⁹⁶Cd in the p1/2–g9/2 shell model with a surface delta force, spin 0

⁹⁶Cd is modelled as ten protons and ten neutrons outside an inert ⁷⁶Sr core, in the finite basis of the orbits 1p1/2 and 0g9/2 at ε = 0 and 0.9 MeV. They interact only through the surface delta force −4πA δ(Ω₁₂), with all radial integrals set to 1 and A = 0.4 MeV for pairs of isospin 0 and 0.3 MeV for isospin 1. Bound E, the lowest of the 12 levels with spin I = 0 and either parity.

Bounds are rounded outwards (lower ones down, upper ones up). Gaps come from the printed numbers.

Diagonal elements of the interaction V, in MeV:
p1/2–p1/2, J = 0, 1: −0.30, −0.40
p1/2–g9/2, J = 4, 5: −0.80, −0.44 (T = 0) and 0, −0.27 (T = 1)
g9/2–g9/2, J = 0…9: −1.50, −1.03, −0.36, −0.45, −0.19, −0.36, −0.11, −0.40, −0.06, −0.73
Between J = 0 pairs in p1/2, g9/2, V ≈ [−0.30, −0.67; −0.67, −1.50].

Average over all determinants of protons (p1/2)² (g9/2)⁸, neutrons (p1/2)² (g9/2)⁸. Pair counts times means of the unrounded V, isospin 0 then 1, are 3·(−0.40000) + 3·(−0.30000) for p1/2–p1/2, 16·(−0.60000) + 48·(−0.15000) for p1/2–g9/2 and 35.2·(−0.54545) + 84.8·(−0.16667) for g9/2–g9/2. With Σε = 14.4, this centroid, taken without regard to spin, is −37.83.

H is the sum over 190 pairs of V + (ε₁ + ε₂)/19, whose lowest eigenvalues, with their (J, T), are at least −1.722 (0⁺, 1), −1.207 (1⁺, 0), −0.753 (4⁻, 0), −0.631 (9⁺, 0), −0.389 (5⁻, 0), −0.353 (3⁺, 0), −0.305 (7⁺, 0) and −0.269 (2⁺, 1). So E ≥ 190·(−1.722) ≥ −327.18. By Yang's bound one pair state holds at most 20·6/(2·24) = 5/2 pairs, so filling the multiplets gives E ≥ (15/2)·(−1.722) + (15/2)·(−1.207) + (45/2)·(−0.753) + (95/2)·(−0.631) + (55/2)·(−0.389) + (35/2)·(−0.353) + (75/2)·(−0.305) + (45/2)·(−0.269) ≥ −103.25.

Minimizing ⟨H⟩ over two-body density matrices that obey necessary conditions gives a lower bound. Coupled to good angular momentum, the matrix has 18 entries, with ⟨I²⟩ = 0. D, Q and G require ⟨O†O⟩ ≥ 0 for O = aa, a†a† and a†a, and T1 and T2 require ⟨O†O + OO†⟩ ≥ 0 for a†a†a† and a†a†a, in blocks labelled by the rank, parity and isospin of O. Where a row's optimum clearly violates a block not yet imposed, one is named.
conditions | blocks, largest size | E ≥ | gap | violated eigenvalue | time
D | 14, 2 | −233.503 | 5105% | G(1⁺, 0): −17 | 10 ms
DQ | 28, 2 | −44.305 | 72% | G(1⁺, 0): −0.18 | 30 ms
DG | 38, 2 | −42.993 | 37% | Q(1⁺, 0): −0.18 | 30 ms
DQG | 52, 2 | −42.068 | 13% | T2(11/2⁺, 1/2): −0.036 | 50 ms
+T1 | 93, 5 | −42.068 | 13% | T2(11/2⁺, 1/2): −0.036 | 0.1 s
+T2 | 140, 16 | −41.649 | 1.6% | – | 0.2 s
From above, diagonalization in the better parity sector (194 states, 0.1 s) gives −41.589. So −41.649 ≤ E ≤ −41.589 MeV, with the lower bound from the +T2 row, whose own certificate isn't printed. Gaps to that upper bound are shares of 3.759 MeV, the trial state's gain below the centroid.

In the trial state, the DQG certificate's squares make up its gap of 0.479 MeV (Q 65%, G 35%). Of its 24 G blocks, these matter most. Listed, from unrounded values, are the lowest eigenvalue at the DQ optimum, the MeV lost if the block is dropped, its squares' value in the trial state, and the main transitions in its leading square (where that is well determined).
block | eigenvalue | loss | value | transitions
(5⁻, 0) | −0.17 | 0.35 | 0.03 | 79% g9/2→p1/2, 21% p1/2→g9/2
(0⁺, 1) | 0.10 | 0.23 | <0.001 | 77% g9/2→g9/2, 23% p1/2→p1/2
(5⁺, 0) | −0.15 | 0.16 | 0.04 | 100% g9/2→g9/2
(3⁺, 0) | −0.10 | 0.14 | 0.03 | 100% g9/2→g9/2
(1⁺, 0) | −0.18 | 0.096 | <0.001 | –
(7⁺, 0) | −0.16 | 0.059 | 0.06 | 100% g9/2→g9/2

The orbits' occupations (uncertified), and the number of pairs in the fullest J = 0 isotriplet:
optimum | p1/2 | g9/2 | pairs
DQ | 3.64 | 16.36 | 5.98
DQG | 3.82 | 16.18 | 4.05
+T1 | 3.82 | 16.18 | 4.05
+T2 | 3.80 | 16.20 | 3.91
diagonalization | 3.81 | 16.19 | 3.92

The lowest level of each of these spins, with the same H, has these two lower bounds and upper bound:
I | DQG | +T2 | E ≤
0 | −42.07 | −41.65 | −41.58
2 | −42.15 | −41.66 | −40.59
4 | −42.06 | −41.53 | −40.17
6 | −41.91 | −41.33 | −39.92
8 | −41.68 | −41.03 | −39.79
10 | −41.34 | −40.65 | −38.61
These figures can't order I = 2 against I = 0. Above the I = 0 level, I = 4 lies at 0.05 to 1.48, I = 6 lies at 0.25 to 1.73 and I = 8 lies at 0.55 to 1.86 MeV, and I = 10 lies above it too.